Testing the textbook uncertainty estimate for a Coulomb-plus-linear potential on the half-line

(a) A particle on the half-line x > 0, with ψ(0) = 0, has H = −d²/dx² + V with V = x − 1/x (ħ²/2m = 1). E₀ is its lowest energy. The kinetic energy here is at least (9/4)/⟨x²⟩. Let C be the minimum over s > 0 of F = 9/(4s²) + V(s). Prove or refute the claim E₀ ≥ C.
(b) As in (a), with V = x − 4/x.
(c) As in (a), with V = x − 6/x.

Bounds, including those on C, are rounded outwards (lower ones down, upper ones up). Gaps and percentages come from the rounded numbers as printed.

(a) Writing ψ = xf(x) makes f a radial function in 3 dimensions, with ∇²f = f″ + 2f′/x and weight x².

Jensen's inequality would settle it if V were convex in x², but x and −1/x are concave in it. Here F = s − 1/s + 9/(4s²), and
  s²(F − 73/40) = s³ − 73s²/40 − s + 9/4 = s(s − 3/2)² + (47/40)(s − 65/47)² + 1/376 ≥ 0
while F(3/2) = 3/2 − 2/3 + 1 = 11/6 < 1.84. So C is at most that, and at least 73/40 > 1.82.

The state f = e^(−a²x²/2) has ⟨xⁿ⁺²⟩/⟨xⁿ⟩ = (n + 3)/(2a²) and ⟨x⟩ = 2/(√π·a), and kinetic energy 3a²/2. So ⟨H⟩ = 3a²/2 + 2/(√π·a) − 2a/√π, which has a minimum near a = 0.871, and a = 1 gives E₀ ≤ 3/2 + 2/√π − 2/√π = 3/2 = 1.5. That is less than C, so the claim is false.

A valid lower bound. For real W(x), integrating ‖f′ + Wf‖² by parts gives H = A†A + U, with A = d/dx + W and U = V + div W − W², where div W = W′ + 2W/x (it is enough to treat f that vanish near x = 0). As A†A ≥ 0, E₀ ≥ inf U, and a number lies under U if the difference can be written with no negative term. With W = a, U = x − a² + (2a − 1)/x, and inf U is largest near a = 1.00. For W = 1,
  div W = 2/x and W² = 1
  U = x − 1 + 1/x
  x(U − 1) = x² − 2x + 1 = (x − 1)² ≥ 0
so E₀ ≥ 1.

So 1.00 ≤ E₀ ≤ 1.50, a gap of 43% of the kinetic energy (1.17). Numerically (uncertified) E₀ ≈ 1.398. On the same scale the lower bound misses it by 34%, and the upper by 8.7%. C ≈ 1.830 lies above the numerical E₀ by 37% of that scale.

(b) Jensen's inequality would settle it if V were convex in x², but x and −4/x are concave in it. Here F = s − 4/s + 9/(4s²), and
  s²(F + 4/5) = s³ + 4s²/5 − 4s + 9/4 = (s − 1)²(s + 1) + (9/5)(s − 5/6)² ≥ 0
while F(1) = 1 − 4 + 9/4 = −3/4 = −0.75. So C is at most that, and at least −4/5 = −0.8.

The state f = e^(−ax) has ⟨xⁿ⁺¹⟩/⟨xⁿ⟩ = (n + 3)/(2a), and kinetic energy a². So ⟨H⟩ = a² + 3/(2a) − 4a, which has a minimum near a = 2.16, and a = 2 gives E₀ ≤ 4 + 3/4 − 8 = −13/4 = −3.25. That is less than C, so the claim is false.

A valid lower bound. With W = a, U = x − a² + (2a − 4)/x, and inf U is largest near a = 2.11. For W = 13/6,
  div W = 13/(3x) and W² = 169/36
  U = x − 169/36 + 1/(3x)
  x(U + 895/252) = x² − 8x/7 + 1/3 = (x − 4/7)² + 1/147 ≥ 0
so E₀ ≥ −895/252 > −3.56.

So −3.56 ≤ E₀ ≤ −3.25, a gap of 6.7% of the kinetic energy (4.65). Numerically (uncertified) E₀ ≈ −3.288. On the same scale the lower bound misses it by 5.8%, and the upper by 0.82%. C ≈ −0.770 lies above the numerical E₀ by 54% of that scale.

(c) Jensen's inequality would settle it if V were convex in x², but x and −6/x are concave in it. Here F = s − 6/s + 9/(4s²), and
  s²(F + 10/3) = s³ + 10s²/3 − 6s + 9/4 = (s − 2/3)²(s + 38/9) + (4/9)(s − 11/12)² ≥ 0
while F(2/3) = 2/3 − 9 + 81/16 = −157/48 < −3.270. So C is at most that, and at least −10/3 > −3.334.

The state f = e^(−ax) has ⟨xⁿ⁺¹⟩/⟨xⁿ⟩ = (n + 3)/(2a), and kinetic energy a². So ⟨H⟩ = a² + 3/(2a) − 6a, which has a minimum near a = 3.08, and a = 3 gives E₀ ≤ 9 + 1/2 − 18 = −17/2 = −8.5. That is less than C, so the claim is false.

A valid lower bound. With W = a, U = x − a² + (2a − 6)/x, and inf U is largest near a = 3.05. For W = 37/12,
  div W = 37/(6x) and W² = 1369/144
  U = x − 1369/144 + 1/(6x)
  x(U + 6269/720) = x² − 4x/5 + 1/6 = (x − 2/5)² + 1/150 ≥ 0
so E₀ ≥ −6269/720 > −8.707.

So −8.707 ≤ E₀ ≤ −8.500, a gap of 2.2% of the kinetic energy (9.48). Numerically (uncertified) E₀ ≈ −8.5086. On the same scale the lower bound misses it by 2.1%, and the upper by 0.091%. C ≈ −3.2800 lies above the numerical E₀ by 55% of that scale.